A particle in a wavy disc with the harmonics 2, 5 and 6

A hard wall follows (0.6ρ cos t, ρ sin t), with ρ = 1 − 0.1 cos 2t + 0.05 cos 5t + 0.05 cos 6t. Bound the lowest eigenvalue λ of the continuum −∇² inside.

Bounds, including those on the sums u and v, are rounded outwards (lower ones down, upper ones up). Percentages come from the printed bounds.

The area is 0.6045π, so Faber–Krahn gives λ ≥ 9.566. In polar coordinates, these two sums solve −∇²ψ = k²ψ exactly, for k = 3.39 and 3.6:

u = J₀(3.39r) + 0.04 J₁(3.39r) cos θ − 0.9 J₂(3.39r) cos 2θ + 0.3 J₃(3.39r) cos 3θ + 1.2 J₄(3.39r) cos 4θ + 2.3 J₅(3.39r) cos 5θ + 9 J₆(3.39r) cos 6θ
v = J₀(3.6r) − 0.01 J₁(3.6r) cos θ − 0.76 J₂(3.6r) cos 2θ + 0.39 J₃(3.6r) cos 3θ + 0.8 J₄(3.6r) cos 4θ + 1.2 J₅(3.6r) cos 5θ + 3.7 J₆(3.6r) cos 6θ

Along the part of the wall that symmetry doesn't repeat, with each term rounded to three decimals and left out if that gives zero:

t | r, θ | u on the wall | v on the wall
0° | 0.600, 0.0° | 0.204 + 0.023 − 0.324 + 0.040 + 0.043 + 0.018 + 0.012 = 0.016 | 0.133 − 0.006 − 0.294 + 0.061 + 0.036 + 0.012 + 0.007 = −0.051
15° | 0.588, 24.1° | 0.228 + 0.021 − 0.211 + 0.012 − 0.004 − 0.008 − 0.009 = 0.029 | 0.157 − 0.005 − 0.192 + 0.018 − 0.004 − 0.006 − 0.005 = −0.037
30° | 0.618, 43.9° | 0.170 + 0.016 − 0.013 − 0.029 − 0.048 − 0.015 − 0.002 = 0.079 | 0.097 − 0.004 − 0.012 − 0.043 − 0.039 − 0.011 − 0.001 = −0.013
45° | 0.795, 59.0° | −0.141 + 0.009 + 0.199 − 0.076 − 0.063 + 0.027 + 0.057 = 0.012 | −0.210 − 0.002 + 0.172 − 0.111 − 0.051 + 0.018 + 0.033 = −0.151
60° | 1.031, 70.9° | −0.379 + 0.002 + 0.325 − 0.098 + 0.057 + 0.183 + 0.095 = 0.185 | −0.400 + 0.255 − 0.135 + 0.045 + 0.120 + 0.053 = −0.062
75° | 1.110, 80.9° | −0.402 + 0.356 − 0.057 + 0.236 + 0.174 − 0.190 = 0.117 | −0.397 + 0.263 − 0.077 + 0.180 + 0.113 − 0.104 = −0.022
90° | 1.050, 90.0° | −0.388 + 0.406 + 0.256 − 0.249 = 0.025 | −0.402 + 0.314 + 0.198 − 0.138 = −0.028
105° | 1.016, 99.1° | −0.372 − 0.001 + 0.398 + 0.052 + 0.189 − 0.124 − 0.121 = 0.021 | −0.397 + 0.314 + 0.073 + 0.147 − 0.082 − 0.068 = −0.013
120° | 0.985, 109.1° | −0.353 − 0.003 + 0.336 + 0.092 + 0.051 − 0.153 + 0.075 = 0.045 | −0.386 + 0.270 + 0.129 + 0.040 − 0.101 + 0.042 = −0.006
135° | 0.854, 121.0° | −0.222 − 0.008 + 0.205 + 0.087 − 0.079 − 0.036 + 0.084 = 0.031 | −0.284 + 0.002 + 0.174 + 0.125 − 0.063 − 0.024 + 0.048 = −0.022
150° | 0.680, 136.1° | 0.052 − 0.016 − 0.014 + 0.036 − 0.067 + 0.024 − 0.003 = 0.012 | −0.023 + 0.004 − 0.013 + 0.054 − 0.055 + 0.016 − 0.002 = −0.019
165° | 0.572, 155.9° | 0.260 − 0.021 − 0.203 − 0.011 − 0.004 + 0.007 − 0.007 = 0.021 | 0.191 + 0.005 − 0.185 − 0.016 − 0.003 + 0.005 − 0.004 = −0.007
180° | 0.540, 180.0° | 0.322 − 0.023 − 0.282 − 0.031 + 0.030 − 0.011 + 0.007 = 0.012 | 0.256 + 0.006 − 0.258 − 0.047 + 0.025 − 0.007 + 0.004 = −0.021

A fine grid with a bound on the second derivative proves u ≥ 0.010 and v ≤ −0.0028 on the whole wall. As v(0) = 1, a nodal domain of v lies inside, so λ ≤ 3.6² = 12.96. If u were negative somewhere inside, that nodal domain would have the level 3.39², and so by Faber–Krahn an area of at least 0.5032π. For r ≤ 0.35, |Jₘ(x)| ≤ (x/2)ᵐ/m! gives u ≥ J₀(1.1865) − 0.201 > 0. The remaining area 0.482π is too small. So u is positive, and by Barta λ ≥ 3.39² = 11.4921. Linear programs for the coefficients, which must leave a margin for the gaps in the grid, give:

highest order | lower | upper | gap/upper | time
0 | 4.68 | none found | – | 0.1 s
1 | 5.0 | 18.2 | 73% | 0.3 s
2 | 10.5 | 13.7 | 23% | 0.3 s
4 | 10.7 | 13.5 | 21% | 0.5 s
7 | 11.7 | 12.8 | 8.6% | 0.7 s
11 | 11.99 | 12.40 | 3.3% | 1.1 s
17 | 12.06 | 12.34 | 2.3% | 2.0 s

The best lower bound, 12.06, beats Faber–Krahn by 26%.